Order of two Bloch levels at k = (1, 0) in a centred rectangular lattice with plane group cm

A particle in the infinite continuum has H = −∇² + V, with

V = 0.4 C₁ − 0.8 C₂ − 0.3 C₃
C₁ = cos x cos y
C₂ = cos x sin y
C₃ = sin 2y

The coordinates are the phases bᵢ·r of the conventional cell's reciprocal basis, so ∇² = ∂x² + 2∂y², with energies in units of ħ²b₁²/2m. Reciprocal vectors G = (h, j) have integer entries with h + j even, and |G|² = h² + 2j².

At Bloch vector k = (1, 0), sector A is odd under (x, y) → (−x, y). Sector B is even under (−x, y). Bound their lowest levels, E_A and E_B, and Δ = E_B − E_A.

Bounds are rounded outwards (lower ones down, upper ones up). Percentages, and bounds on Δ for this V, come from the printed numbers.

Term by term V ≥ −(0.4×1 + 0.8×1 + 0.3×1) = −1.5, and subdividing the cell proves V ≥ v = −0.822.

Sector A has symmetrized waves of kinetic energy 1, 6, 6, …, of which nine are needed.

function | kinetic energy t | mean square
f₁ = sin x | 1 | 1/2
f₂ = sin 2x sin y | 6 | 1/4
f₃ = sin 2x cos y | 6 | 1/4
f₄ = sin 3x | 9 | 1/2
f₅ = sin x sin 2y | 9 | 1/4
f₆ = sin x cos 2y | 9 | 1/4
f₇ = sin 3x sin 2y | 17 | 1/4
f₈ = sin 3x cos 2y | 17 | 1/4
f₉ = sin 2x cos 3y | 22 | 1/4

C₁f₁ = (1/2) f₃
C₂f₁ = (1/2) f₂
C₃f₁ = f₅
Vf₁ = −0.4 f₂ + 0.2 f₃ − 0.3 f₅
C₁f₂ = (1/4) f₅ + (1/4) f₇
C₂f₂ = (1/4) f₁ + (1/4) f₄ − (1/4) f₆ − (1/4) f₈
C₃f₂ = (1/2) f₃ − (1/2) f₉
Vf₂ = −0.2 f₁ − 0.15 f₃ − 0.2 f₄ + 0.1 f₅ + 0.2 f₆ + 0.1 f₇ + 0.2 f₈ + 0.15 f₉

So f₁ has energy θ = 1, and squared couplings (after normalization) w₂ = 0.4²/2 = 0.08, w₃ = 0.2²/2 = 0.02 and w₅ = 0.3²/2 = 0.045. Orthogonal to f₁ and f₂, H ≥ t + v ≥ 6 − 0.822 = 5.178. So E = 0.9738 is a lower bound if the Schur complement of H − E on f₁ and f₂ is nonnegative. Each other function lowers that by at most the product of its couplings over t + v − E, which leaves 1/2 × [[a, b], [b, c]], with
a = 0.0262 − 0.02/4.2042 − 0.045/7.2042 ≥ 0.01519
c = 2.5131 − 0.01125/4.2042 − 0.065/7.2042 − 0.025/15.2042 − 0.01125/20.2042 ≥ 2.4992
|b| = |−0.2 + 0.015/4.2042 + 0.015/7.2042| ≤ 0.19436
As a > 0 and ac ≥ b², E_A ≥ 0.9738. From above, f₁ + u f₂ has energy (1 − 0.4 u + 3 u²)/(1 + 0.5 u²), and u = 0.08 gives E_A ≤ 0.9841.

Sector B starts at t = 1, 2, 2, …, of which eight are needed.

function | t | mean square
g₁ = cos x | 1 | 1/2
g₂ = cos y | 2 | 1/2
g₃ = sin y | 2 | 1/2
g₄ = cos 2x cos y | 6 | 1/4
g₅ = cos 2x sin y | 6 | 1/4
g₆ = cos x cos 2y | 9 | 1/4
g₇ = cos x sin 2y | 9 | 1/4
g₈ = cos 3y | 18 | 1/2

C₁g₁ = (1/2) g₂ + (1/2) g₄
C₂g₁ = (1/2) g₃ + (1/2) g₅
C₃g₁ = g₇
Vg₁ = 0.2 g₂ − 0.4 g₃ + 0.2 g₄ − 0.4 g₅ − 0.3 g₇
C₁g₃ = (1/2) g₇
C₂g₃ = (1/2) g₁ − (1/2) g₆
C₃g₃ = (1/2) g₂ − (1/2) g₈
Vg₃ = −0.4 g₁ − 0.15 g₂ + 0.4 g₆ + 0.2 g₇ + 0.15 g₈

Here θ = 1, and w₂ = 0.2² = 0.04, w₃ = 0.4² = 0.16, w₄ = 0.2²/2 = 0.02, w₅ = 0.4²/2 = 0.08 and w₇ = 0.3²/2 = 0.045. Keeping g₁ and g₃, with E = 0.78 below 2 − 0.822:
a = 0.22 − 0.04/0.398 − 0.1/4.398 − 0.045/7.398 ≥ 0.0906
c = 1.22 − 0.0225/0.398 − 0.1/7.398 − 0.0225/16.398 ≥ 1.1485
|b| = |−0.4 + 0.03/0.398 + 0.03/7.398| ≤ 0.3206
As a > 0 and ac ≥ b², E_B ≥ 0.78. From above, g₁ + u g₃ has energy (1 − 0.8 u + 2 u²)/(1 + u²), and u = 0.35 gives E_B ≤ 0.860.

So far −0.2041 ≤ Δ ≤ −0.1138, which already puts B lower. Now let P project on a sector's n functions of least kinetic energy, listed above or not. Ritz's upper bound ignores the rest. Schur's lower bound keeps the couplings to them, but lowers V to −0.822 among them. Aronszajn's lowers W = V + 0.822 ≥ 0 to WP(PWP)⁻¹PW, and also bounds the second level, which Temple's inequality needs.

sector | n | Ritz (upper) | Schur | Aronszajn | Temple | (upper − best lower)/splitting | time
A | 1 | 1.000 | 0.969 | 0.971 | 0.965 | 19% | 4 ms
A | 3 | 0.9806 | 0.9748 | 0.9749 | 0.9720 | 3.7% | 3 ms
A | 8 | 0.975435 | 0.975423 | 0.975424 | 0.975388 | 0.0072% | 4 ms
A | 19 | 0.97542440 | 0.97542439 | 0.97542439 | 0.97542437 | 6.6×10⁻⁶% | 4 ms
B | 1 | 1.00 | 0.61 | 0.70 | −0.94 | 197% | 4 ms
B | 3 | 0.843 | 0.819 | 0.820 | 0.731 | 15% | 4 ms
B | 8 | 0.82333 | 0.82313 | 0.82313 | 0.82026 | 0.13% | 4 ms
B | 21 | 0.82314323 | 0.82314321 | 0.82314321 | 0.82314291 | 1.3×10⁻⁵% | 5 ms

Hence −0.15228119 ≤ Δ ≤ −0.15228116, and B is lower. Among all the levels at this k (uncertified), E_A is band 2 and E_B is band 1.

First-order perturbation theory gives Δ = 0, missing the splitting. Second order gives 1 − 0.1/5 − 0.045/8 ≈ 0.97438 for A, which is provably too low, by about 0.69% of |Δ|. For B it gives 1 − 0.2/1 − 0.1/5 − 0.045/8 ≈ 0.77438, which is provably too low, by about 32% of |Δ|.

By Hellmann–Feynman, ⟨C⟩ is a level's slope in that term's amplitude. Every term has mean 0 in f₁ and g₁. The means in the converged states are uncertified, and the last column is proved.

term | mean in state A | in state B | Δ without the term
C₁ | −0.02 | −0.12 | [−0.142, −0.141]
C₂ | 0.04 | 0.32 | [−0.0393, −0.0392]
C₃ | 0.03 | −0.02 | [−0.170, −0.169]